The transverse-field Ising model on a 14-site fragment of the face-centred cubic lattice, at Γ = 1

With Pauli matrices on 14 sites, H = C − Γ Σ Xᵢ and C = Σ J ZᵢZⱼ over 30 bonds:
J = 1 on the path 1–2–…–7, the path 8–9–…–14, 1–3, 1–4, 2–4, 4–6, 4–7, 5–7, 5–8, 5–9, 6–8, 6–10, 7–9, 7–10, 8–10, 8–11, 9–11, 11–13, 11–14, 12–14
Bound the lowest energy E₀.

Bounds are rounded outwards (lower ones down, upper ones up), and the values g(b) are rounded down before they are summed. Errors come from the printed bounds.

C is least, −10, in 180 configurations, such as {1,2,5,6,7,11,12} down, which frustrates 1–2, 3–4, 5–6, 5–7, 6–7, 8–9, 8–10, 9–10, 11–12, 13–14. So −10 − 14×1 = −24 ≤ E₀ ≤ −14, the energy with every X = 1. Give each site half of its bonds' energy, of size at most ½Σ|J|. Xᵢ anticommutes with that, so E₀ ≥ −6×√(1² + 1.5²) − 6×√(1² + 2.5²) − 2×√(1² + 3²) ≥ −33.297. That ignores frustration. Sharing out only 0.15C, and bounding the rest by C's minimum, E₀ ≥ −0.85×10 − 6×√(1² + 0.225²) − 6×√(1² + 0.375²) − 2×√(1² + 0.45²) ≥ −23.252.

No off-diagonal element is positive, so E₀ ≥ min Hψ/ψ over configurations, for any ψ > 0 (Barta). Take ψ = r^(C/2) with r = 0.754. If flipping site i raises C by 2bᵢ, then Hψ/ψ = Σ g(bᵢ) with g(b) = −b/2 − 0.754ᵇ, which is at least −3.184 at b = 6, −2.744 at 5, −2.324 at 4, −1.929 at 3, −1.569 at 2, −1.254 at 1, −1 at 0, −0.827 at −1, −0.759 at −2, −0.833 at −3, −1.094 at −4, −1.604 at −5, −2.443 at −6. The worst configuration at 7 of the 19 values of C:
C | configurations | down spins of the worst | Hψ/ψ
−10 | 180 | {1,2,5,6,7,11,12} | 2g(4) + 12g(1) ≥ −19.696
−8 | 912 | {1,2,5,6,7,11} | g(6) + g(4) + 9g(1) + 3g(−1) ≥ −19.275
−6 | 1904 | {1,2,3,5,6,7,11} | 2g(6) + 6g(1) + 6g(−1) ≥ −18.854
2 | 1776 | {4,7,8} | g(5) + g(4) + g(3) + 2g(1) + 5g(−1) + 3g(−3) + g(−4) ≥ −17.233
8 | 684 | {1,2,11,12} | g(4) + 6g(1) + g(−2) + 3g(−3) + 3g(−5) ≥ −17.918
14 | 156 | {1,4…12} | 6g(1) + 2g(−2) + 6g(−5) ≥ −18.666
30 | 2 | {} | 6g(−3) + 6g(−5) + 2g(−6) ≥ −19.508
The other 12 values of C give at least −19.243, so Barta's bound is E₀ ≥ −19.696.

The eigenvector certifies −18.02013 ≤ E₀ ≤ −18.02012. It has mean X ≈ 0.83, and weight ≈ 0.15 on the 180 minima of C. Optimized Barta and Rayleigh bounds, with sizes counted after symmetry, and errors from that upper end relative to the 4.02012 that it gains below −14:
  log ψ ∝ C (1 parameter): −19.686 (41%) and −17.915 (2.6%)
  a weight per bond (5 parameters): −19.432 (35%) and −17.933 (2.2%)
  + ZᵢZⱼ at distance 2 (8 parameters): −18.869 (21%) and −18.000 (0.50%)
  + all ZᵢZⱼ (12 parameters): −18.732 (18%) and −18.006 (0.35%)
  + any function of each bᵢ (20 parameters, 0.1 s): −18.166 (3.6%) and −18.0185 (0.040%)
Minimizing ⟨H⟩ subject only to ⟨O†O⟩ ≥ 0 needs no enumeration. It gives −18.544 (13%; 39 moments) with O spanned by 1 and single Paulis, −18.544 (13%; 90 moments) with bond ZZ too and −18.052 (0.79%; 507 moments, 1 s) with all bond strings.

The two simple lower bounds at other fields, each retuned, with wC shared out among the sites and the rest bounded by C's minimum:
Γ | w | anticommutation ≥ | r | Barta ≥ | E₀ ≤
0.25 | 0.05 | −13.33 | 0.586 | −11.82 | −10.78
3 | 0.45 | −49.76 | 0.8758 | −45.06 | −43.88
10 | 1 | −143.40 | 0.9544 | −141.26 | −140.67